A Landau-level droplet of six bosons at L = 33 with Gaussian repulsion: bounds from smaller clusters

Six bosons in the plane are restricted to one Landau level, with orbitals of angular momentum 0, 1, 2, … and total angular momentum L = 33, which leaves 1,729 states. A pair of relative angular momentum m (even) has the energy V_m = (3/4)^m, as for a Gaussian potential in the lowest level. Bound the least interaction energy E.

Bounds are rounded outwards (lower ones down, upper ones up), the certificate's constant down, and the first term of each S(x) up. Gaps come from the printed numbers.

The energy is Σ V_m n_m, where n_m ≥ 0 is the mean number of pairs with that m, so conditions on the n_m bound it from below. The m of the 15 pairs sum to 6/2 times the part of L that isn't in the centre of mass, so Σ m n_m ≤ 6·33/2 = 99, a mean m ≤ 33/5. The optimum, on the convex hull of V_m, is n₆ = 10.5 and n₈ = 4.5, with V₆ = 729/4096 and V₈ ≈ 0.1001, so E ≥ 10.5·(729/4096) + 4.5·0.1001 → 2.31.

The guiding-centre structure factor at wave number √x is a mean square. Averaged over directions, that says S(x) = 3 exp(x/2) + Σ n_m L_m(x) ≥ 0, with Laguerre's L_m. With the first term rounded up, that optimum has S(0.5) ≈ 3.86 + 10.5·(−0.504) + 4.5·(−0.498) ≈ −3.7. Imposing it at 19 points up to x = 5 gives 3.58, at n₂ ≈ 1.34, n₄ ≈ 8.40, n₁₀ ≈ 0.195 and n₁₂ ≈ 5.06 (rounded afterwards). The rounded certificate is V_m ≥ 0.6059 − 0.0416 m + 0.32 L_m(0.5) + 0.0385 L_m(0.6) for m = 0, 2, …, 32, so E ≥ 15·0.6059 − 0.0416·99 − 0.32·3.86 − 0.0385·4.05 ≥ 3.57. The unrounded certificate, which isn't printed, proves the stronger 3.58.

Clusters give another bound. Let e_k(M) be the least energy of k particles with angular momentum M. Any k of the six have the same energy per pair as the whole, and a mean internal M ≤ 33(k − 1)/5, so the lower convex hull of e_k over all M ≤ 33 bounds that energy. Only M near the mean are listed, but the hull also takes in the others, bounded by diagonalization or by the hull for k − 1.
k = 3, mean M ≤ 66/5: for M = 9 to 18, e₃ ≥ 0.9005, 0.9005, 0.8258, 0.6022, 0.6022, 0.5769, 0.4028, 0.4028, 0.4028, 0.2693. The hull rests on M = 12 and 15, so E ≥ (15/3)·[(3/5)·0.6022 + (2/5)·0.4028] ≥ 2.61.
k = 4, mean M ≤ 99/5: for M = 15 to 24, e₄ ≥ 1.8947, 1.6543, 1.6543, 1.5543, 1.4462, 1.2307, 1.2307, 1.1848, 1.113, 0.9199. The hull rests on M = 16 and 20, so E ≥ (15/6)·[(1/20)·1.6543 + (19/20)·1.2307] ≥ 3.12.
k = 5, mean M ≤ 132/5: for M = 22 to 31, e₅ ≥ 3.0671, 2.8938, 2.7291, 2.5255, 2.5255, 2.4419, 2.2628, 2.1961, 2.0093, 2.0093. The hull rests on M = 25 and 30, so E ≥ (15/10)·[(18/25)·2.5255 + (7/25)·2.0093] ≥ 3.57.

From above, the best single configuration, in the orbitals 0² 7³ 12¹ (exponents are occupations), has n₀, n₂, …, n₁₄ ≈ 2.30, 2.40, 4.33, 2.23, 1.08, 0.49, 0.35, 0.69 and, from all its unrounded n_m, E ≤ 5.59. Diagonalization gives 0.78, 2.34, 3.69, 1.96, 1.80, 1.80, 1.45, 0.71 and E ≤ 3.96.
bound | largest matrix | E ≥ | gap/3.96 | time
pairs | 1 | 2.31 | 42% | –
pairs and S(x) | 1 | 3.58 | 9.6% | 9 ms
k = 3 | 37 | 2.61 | 34% | 20 ms
k = 4 | 225 | 3.12 | 21% | 70 ms
k = 5 | 918 | 3.57 | 9.8% | 1 s

For L = 30 to 35, the best of these methods, rerun at each L, put E in [3.99, 4.25], [3.83, 4.21], [3.70, 4.09], [3.58, 3.96], [3.46, 3.81], [3.34, 3.64].